Delsarte–Yudin and Cohn–Woo three-point bounds for 26 particles on the sphere S⁷ with the exponential repulsion exp(−1.5r)

N = 26 classical particles lie on the unit sphere in ℝ⁸, and r is the chord between two. The energy E sums exp(−1.5r) over all 325 pairs, and E₀ is its minimum.

Bounds are rounded outwards (lower ones down, upper ones up). The percentages that pairs and triples leave or close come from the printed bounds, and shares of the slack are rounded so that they add up.

Write exp(−1.5r) as f(t), with t = x·y = 1 − r²/2. The zonal polynomials of S⁷ are P₁ = t, P₂ = (8t² − 1)/7, P₃ = (10t³ − 3t)/7, P₄ = (40t⁴ − 20t² + 1)/21, … By the addition theorem, each structure factor S_k = 1 + (1/13) Σ_pairs P_k(t) is a sum of squares. For h = Σ c_k P_k,
E = 338 c₀ − 13 h(1) + Σ_pairs (f − h) + 13 Σ_(k≥1) c_k S_k,
so E₀ ≥ 338 c₀ − 13 h(1) if h ≤ f and c₁, c₂, … ≥ 0.

Where should h touch f? The uniform moments are ⟨t^j⟩ = 0, 1/8, 0, 3/80, … If S₁ to S_m vanished, a particle's 25 partners would have Σ t^j = 26⟨t^j⟩ − 1 = −1, 9/4, −1, −1/40, … up to j = m. Rule m, the Gauss or Radau quadrature for these sums, puts w partners at each root t of a polynomial. As f's derivatives are nonnegative, its Hermite interpolant there is an h ≤ f. Each has c_k ≥ 0, and proves E₀ ≥ 13 Σ w f. The last column is the rule's own 1 + Σ w P_(m+1)(t), which no real configuration can make negative. All entries are calculated from the unrounded t and w.
m | polynomial | t (w) | f(t) | lower bound | S_(m+1)
1 | 25t + 1 | −1/25 (25) | 0.1149 | 37.35 | −2.5
2 | (t + 1)(96t − 5) | −1 (2.19), 0.052 (22.81) | 0.04979, 0.1268 | 39.012 | −1.7
3 | 68t² + 28t − 5 | −0.546 (6.41), 0.135 (18.59) | 0.07151, 0.1390 | 39.5467 | 1.1
At m = 4, the rule has a root outside (−1, 1). Rule 3 has S₅ = 1.8, S₆ = 0.77, S₇ = 0.60, S₈ = 1.2, S₉ = 1.1, and nothing negative up to k = 16, so by duality those degrees add nothing.

For an explicit h of degree 3, round the nodes to −0.5, −0.5, 0.1, 0.1 (doubled where h is tangent). Calculated unrounded and shown to 6 decimals, f's divided differences are
order 0: 0.074417, 0.074417, 0.133659, 0.133659
order 1: 0.064447, 0.098738, 0.149436
order 2: 0.057152, 0.084496
order 3: 0.045574
h = 0.074417 + 0.064447(t + 0.5) + 0.057152(t + 0.5)² + 0.045574(t + 0.5)²(t − 0.1)
= 0.119789 + 0.128435t + 0.098169t² + 0.045574t³
= 0.13206 + 0.142107 P₁ + 0.085897 P₂ + 0.031902 P₃.
Here f − h = (t + 0.5)²(t − 0.1)² f⁽⁴⁾(ξ)/24 ≥ 0, h(1) = 0.391966 and E₀ ≥ 39.540.

Could real particles follow rule 3? Call its shells A, B. The polynomials ℓ_a = Σ ℓ_ak P_k that are 1 on shell a and 0 on the others are 0.1976 − 1.4686 P₁, 0.8024 + 1.4686 P₁. Sums of their products would be uniform averages, so a pair in shell c, at t, would carry 26 Σ ℓ_ak ℓ_bk P_k(t)/n_k − ℓ_a(1)δ_bc − ℓ_b(1)δ_ac triangles with the other sides a and b, where n_k = 1, 8 counts harmonics. The table uses the unrounded t and ℓ.
ab on c | Gram determinant | count
AA on A | −0.222 | −0.272
AB on A | 0.465 | 5.682
BB on A | 0.645 | 12.909
AA on B | 0.465 | 1.959
AB on B | 0.645 | 4.451
BB on B | 0.951 | 13.14
The count is negative for AA on A. About one particle, each of its B partners would see others at azimuthal cosines −0.575 (×4.451), 0.119 (×13.14), so (from the unrounded values) their structure factors on S⁶ would start 0, 0, 0.26, 1.24, 1.74, 0.69.

For three distinct particles x, y, z let u = x·y, v = x·z, p = y·z − uv and q = (1 − u²)(1 − v²). The zonal polynomials of the azimuths about x become Q₀ = 1, Q₁ = p, Q₂ = (7p² − q)/6, Q₃ = (3p³ − pq)/2, Q₄ = (33p⁴ − 18p²q + q²)/16, Q₅ = (143p⁵ − 110p³q + 15pq²)/48, … Averaged over triples, M_k[i, j] = 24⟨u^i v^j Q_k⟩ + ⟨u^(i+j) (1 − u²)^k⟩ is positive semidefinite, by the same addition theorem, and the Gram determinant requires q ≥ p². A semidefinite program adds this up to total degree D, and interval arithmetic verifies its bound.
D | moments | nearest shells t (w) with w > 0.06, uncertified | lower bound | seconds
6 | 22 | −0.54 (6.3), −0.05 (1.1), 0.14 (17.6) | 39.5545 | 0.2
8 | 40 | −0.59 (5), −0.22 (2.3), 0.13 (16.6), 0.31 (1.1) | 39.5804 | 0.2
10 | 66 | −0.63 (2.8), −0.52 (2.7), 0.01 (8.8), 0.19 (10.7) | 39.5834 | 0.5
12 | 101 | −0.67 (1.4), −0.55 (3.9), −0.14 (2), 0.06 (9.4), 0.21 (8.4) | 39.5859 | 3.7
14 | 146 | …, −0.61 (3.8), −0.41 (1.9), 0.004 (7.2), 0.18 (11.4), 0.3 (0.6) | 39.5866 | 7.8
16 | 203 | …, −0.45 (2.1), −0.08 (2.6), 0.07 (8), 0.2 (8.7), 0.34 (0.1) | 39.5879 | 26

The best of 1000 numerical descents has, numerically, 5 kinds of site (10 + 6 + 5 + 3 + 2), with t from −0.78 to 0.305. Its verified energy gives 39.5879 ≤ E₀ ≤ 39.6129. Random positions average 43.947, so the correlation energy (the amount that the upper bound saves) is 4.334. Pairs alone leave 1.5% of the correlation energy. Triples close 11.8% of that at D = 6, 50.9% at D = 8, 55.4% at D = 10, 59.2% at D = 12, 60.3% at D = 14 and 62.2% at D = 16, leaving 0.58%.

At D = 8 the gain over pairs (uncertified) falls to 60% without M₀, 24% without M₁ and 52% without M₂. It stays above 95% without any one of q ≥ p², M₃ and M₄. At D = 16, S₁ to S₅ are 0, 0.0012, 0.0029, 1.3, 1.6 in the relaxed optimum (where 0 means under 10⁻⁴) and 9.6×10⁻¹⁰, 0.0051, 0.0054, 1.4, 1.5 in the trial. On the trial, the certificate's slack comes from penalized triangles (56%), M₃ (19%), M₂ (17%) and smaller terms (8%). No pair's slack can exceed the gap, so interval bounds on it show that a ground state has every r ≥ 0.17.